A contact force in a linear-plus-quartic potential

(a) A particle on the line has H = −d²/dx² − δ(x) + V with V = x⁴/2 + |x|/4 (ħ²/2m = 1). Enclose its lowest energy E₀.
(b) As in (a), with V = x⁴ + |x|/4.
(c) As in (a), with V = 4x⁴ + |x|/4.

Bounds are rounded outwards (lower ones down, upper ones up). Gaps and percentages come from the rounded numbers as printed.

(a) The ground state is even, so work on x > 0. The energy is ∫(ψ′² + Vψ²) − (1/2)ψ(0)². Completing the square with any W gives ∫((ψ′ + Wψ)² + Uψ²), with U = V + W′ − W², plus a boundary term. The boundary term is (W(0) − 1/2)ψ(0)², so W(0) = 1/2 gives E₀ ≥ inf U.

For W = 1/2, U = x⁴/2 + x/4 − 1/4, and
  U + 1/4 = x⁴/2 + x/4 ≥ 0
so E₀ ≥ −1/4 = −0.25.

With W = 1/2 + ax, inf U is largest near a = 0.470. For W = 1/2 + x/2, U = x⁴/2 + x/4 + 1/2 − (x²/4 + x/2 + 1/4), and
  U − 1/15 = x⁴/2 − x²/4 − x/4 + 11/60 = (x − 2/3)²(x²/2 + 2x/3 + 33/80) + x²/240 + x/270 ≥ 0
so E₀ ≥ 1/15 > 0.066.

Upper bound. In this form of the energy a trial state needs no condition at 0. Take ψ = (1 + 2x)φ with φ = e^(−2x), so that ψ′/φ = −4x. Averaging over the normalized φ², ⟨xⁿ⁺¹⟩/⟨xⁿ⟩ = (n + 1)/4, so ⟨x⟩ = 1/4, ⟨x²⟩ = 1/8, ⟨x³⟩ = 3/32, ⟨x⁴⟩ = 3/32, ⟨x⁵⟩ = 15/128 and ⟨x⁶⟩ = 45/256. Then
  norm = ⟨4x² + 4x + 1⟩ = 1/2 + 1 + 1 = 5/2
  kinetic = ⟨16x²⟩ = 2
  potential = ⟨2x⁶ + 2x⁵ + x⁴/2 + x³ + x² + x/4⟩ = 45/128 + 15/64 + 3/64 + 3/32 + 1/8 + 1/16 = 117/128
Also ψ(0)²/∫φ² = 4, so E₀ ≤ (2 + 117/128 − 2)/(5/2) = 117/320 < 0.366.

Take ψ = (1 + 5x/2 + 9x²/2)φ with φ = e^(−3x), so that ψ′/φ = −27x²/2 + 3x/2 − 1/2. Averaging over the normalized φ², ⟨xⁿ⁺¹⟩/⟨xⁿ⟩ = (n + 1)/6, so ⟨x⟩ = 1/6, ⟨x²⟩ = 1/18, ⟨x³⟩ = 1/36, ⟨x⁴⟩ = 1/54, ⟨x⁵⟩ = 5/324, ⟨x⁶⟩ = 5/324, ⟨x⁷⟩ = 35/1944 and ⟨x⁸⟩ = 35/1458. Then
  norm = ⟨81x⁴/4 + 45x³/2 + 61x²/4 + 5x + 1⟩ = 3/8 + 5/8 + 61/72 + 5/6 + 1 = 265/72
  kinetic = ⟨729x⁴/4 − 81x³/2 + 63x²/4 − 3x/2 + 1/4⟩ = 27/8 − 9/8 + 7/8 − 1/4 + 1/4 = 25/8
  potential = ⟨81x⁸/8 + 45x⁷/4 + 61x⁶/8 + 121x⁵/16 + 49x⁴/8 + 61x³/16 + 5x²/4 + x/4⟩ = 35/144 + 175/864 + 305/2592 + 605/5184 + 49/432 + 61/576 + 5/72 + 1/24 = 97/96
Also ψ(0)²/∫φ² = 6, so E₀ ≤ (25/8 + 97/96 − 3)/(265/72) = 327/1060 < 0.309.

So 0.066 ≤ E₀ ≤ 0.309, a gap of 46% of the height above the sum of min V and the bare contact level (0.527). Numerically (uncertified) E₀ ≈ 0.2765. On the same scale the lower bounds −0.250 and 0.066 miss it by 100% and 40%, and the upper bounds 0.366 and 0.309 by 17% and 6.2%.

(b) The boundary term is (W(0) − 1/2)ψ(0)², so W(0) = 1/2 gives E₀ ≥ inf U.

For W = 1/2, U = x⁴ + x/4 − 1/4, and
  U + 1/4 = x⁴ + x/4 ≥ 0
so E₀ ≥ −1/4 = −0.25.

With W = 1/2 + ax, inf U is largest near a = 0.611. For W = 1/2 + x/2, U = x⁴ + x/4 + 1/2 − (x²/4 + x/2 + 1/4), and
  U − 1/8 = x⁴ − x²/4 − x/4 + 1/8 = (x − 1/2)²(x² + x + 1/2) ≥ 0
so E₀ ≥ 1/8 = 0.125.

With W = 1/2 + ax + bx², inf U is largest near a = 0.586 and b = 0.428. For W = 1/2 + 7x/12 + 5x²/12, U = x⁴ + x/4 + 5x/6 + 7/12 − (25x⁴/144 + 35x³/72 + 109x²/144 + 7x/12 + 1/4), and
  U − 13/40 = (x − 4/5)²(119x²/144 + 625x/768 + 5/384) + 257x³/11520 + 31x²/9600 ≥ 0
so E₀ ≥ 13/40 = 0.325.

Upper bound. Take ψ = (1 + 5x/2)φ with φ = e^(−5x/2), so that ψ′/φ = −25x/4. Averaging over the normalized φ², ⟨xⁿ⁺¹⟩/⟨xⁿ⟩ = (n + 1)/5, so ⟨x⟩ = 1/5, ⟨x²⟩ = 2/25, ⟨x³⟩ = 6/125, ⟨x⁴⟩ = 24/625, ⟨x⁵⟩ = 24/625 and ⟨x⁶⟩ = 144/3125. Then
  norm = ⟨25x²/4 + 5x + 1⟩ = 1/2 + 1 + 1 = 5/2
  kinetic = ⟨625x²/16⟩ = 25/8
  potential = ⟨25x⁶/4 + 5x⁵ + x⁴ + 25x³/16 + 5x²/4 + x/4⟩ = 36/125 + 24/125 + 24/625 + 3/40 + 1/10 + 1/20 = 3717/5000
Also ψ(0)²/∫φ² = 5, so E₀ ≤ (25/8 + 3717/5000 − 5/2)/(5/2) = 3421/6250 < 0.548.

So 0.325 ≤ E₀ ≤ 0.548, a gap of 33% of the height above the sum of min V and the bare contact level (0.668). Numerically (uncertified) E₀ ≈ 0.4183. On the same scale the lower bounds −0.250, 0.125 and 0.325 miss it by 100%, 44% and 14%, and the upper by 19%.

(c) The boundary term is (W(0) − 1/2)ψ(0)², so W(0) = 1/2 gives E₀ ≥ inf U.

For W = 1/2, U = 4x⁴ + x/4 − 1/4, and
  U + 1/4 = 4x⁴ + x/4 ≥ 0
so E₀ ≥ −1/4 = −0.25.

With W = 1/2 + ax, inf U is largest near a = 1.05. For W = 1/2 + x, U = 4x⁴ + x/4 + 1 − (x² + x + 1/4), and
  U − 1/3 = 4x⁴ − x² − 3x/4 + 5/12 = (x − 1/2)²(4x² + 11x/3 + 5/3) + x³/3 ≥ 0
so E₀ ≥ 1/3 > 0.333.

With W = 1/2 + ax + bx², inf U is largest near a = 0.977 and b = 0.892. For W = 1/2 + 24x/25 + 23x²/25, U = 4x⁴ + x/4 + 46x/25 + 24/25 − (529x⁴/625 + 1104x³/625 + 1151x²/625 + 24x/25 + 1/4), and
  U − 71/100 = x(x − 2/3)²(1971x/625 + 1524/625) + x²/125 + 347x/7500 ≥ 0
so E₀ ≥ 71/100 = 0.71.

Upper bound. Take ψ = (1 + 3x)φ with φ = e^(−3x), so that ψ′/φ = −9x. Averaging over the normalized φ², ⟨xⁿ⁺¹⟩/⟨xⁿ⟩ = (n + 1)/6, so ⟨x⟩ = 1/6, ⟨x²⟩ = 1/18, ⟨x³⟩ = 1/36, ⟨x⁴⟩ = 1/54, ⟨x⁵⟩ = 5/324 and ⟨x⁶⟩ = 5/324. Then
  norm = ⟨9x² + 6x + 1⟩ = 1/2 + 1 + 1 = 5/2
  kinetic = ⟨81x²⟩ = 9/2
  potential = ⟨36x⁶ + 24x⁵ + 4x⁴ + 9x³/4 + 3x²/2 + x/4⟩ = 5/9 + 10/27 + 2/27 + 1/16 + 1/12 + 1/24 = 19/16
Also ψ(0)²/∫φ² = 6, so E₀ ≤ (9/2 + 19/16 − 3)/(5/2) = 43/40 = 1.075.

Take ψ = (1 + 3x + 10x²)φ with φ = e^(−4x), so that ψ′/φ = −40x² + 8x − 1. Averaging over the normalized φ², ⟨xⁿ⁺¹⟩/⟨xⁿ⟩ = (n + 1)/8, so ⟨x⟩ = 1/8, ⟨x²⟩ = 1/32, ⟨x³⟩ = 3/256, ⟨x⁴⟩ = 3/512, ⟨x⁵⟩ = 15/4096, ⟨x⁶⟩ = 45/16384, ⟨x⁷⟩ = 315/131072 and ⟨x⁸⟩ = 315/131072. Then
  norm = ⟨100x⁴ + 60x³ + 29x² + 6x + 1⟩ = 75/128 + 45/64 + 29/32 + 3/4 + 1 = 505/128
  kinetic = ⟨1600x⁴ − 640x³ + 144x² − 16x + 1⟩ = 75/8 − 15/2 + 9/2 − 2 + 1 = 43/8
  potential = ⟨400x⁸ + 240x⁷ + 116x⁶ + 49x⁵ + 19x⁴ + 29x³/4 + 3x²/2 + x/4⟩ = 7875/8192 + 4725/8192 + 1305/4096 + 735/4096 + 57/512 + 87/1024 + 3/64 + 1/32 = 1183/512
Also ψ(0)²/∫φ² = 8, so E₀ ≤ (43/8 + 1183/512 − 4)/(505/128) = 1887/2020 < 0.935.

So 0.710 ≤ E₀ ≤ 0.935, a gap of 20% of the height above the sum of min V and the bare contact level (1.11). Numerically (uncertified) E₀ ≈ 0.8621. On the same scale the lower bounds −0.250, 0.333 and 0.710 miss it by 100%, 48% and 14%, and the upper bounds 1.075 and 0.935 by 19% and 6.6%.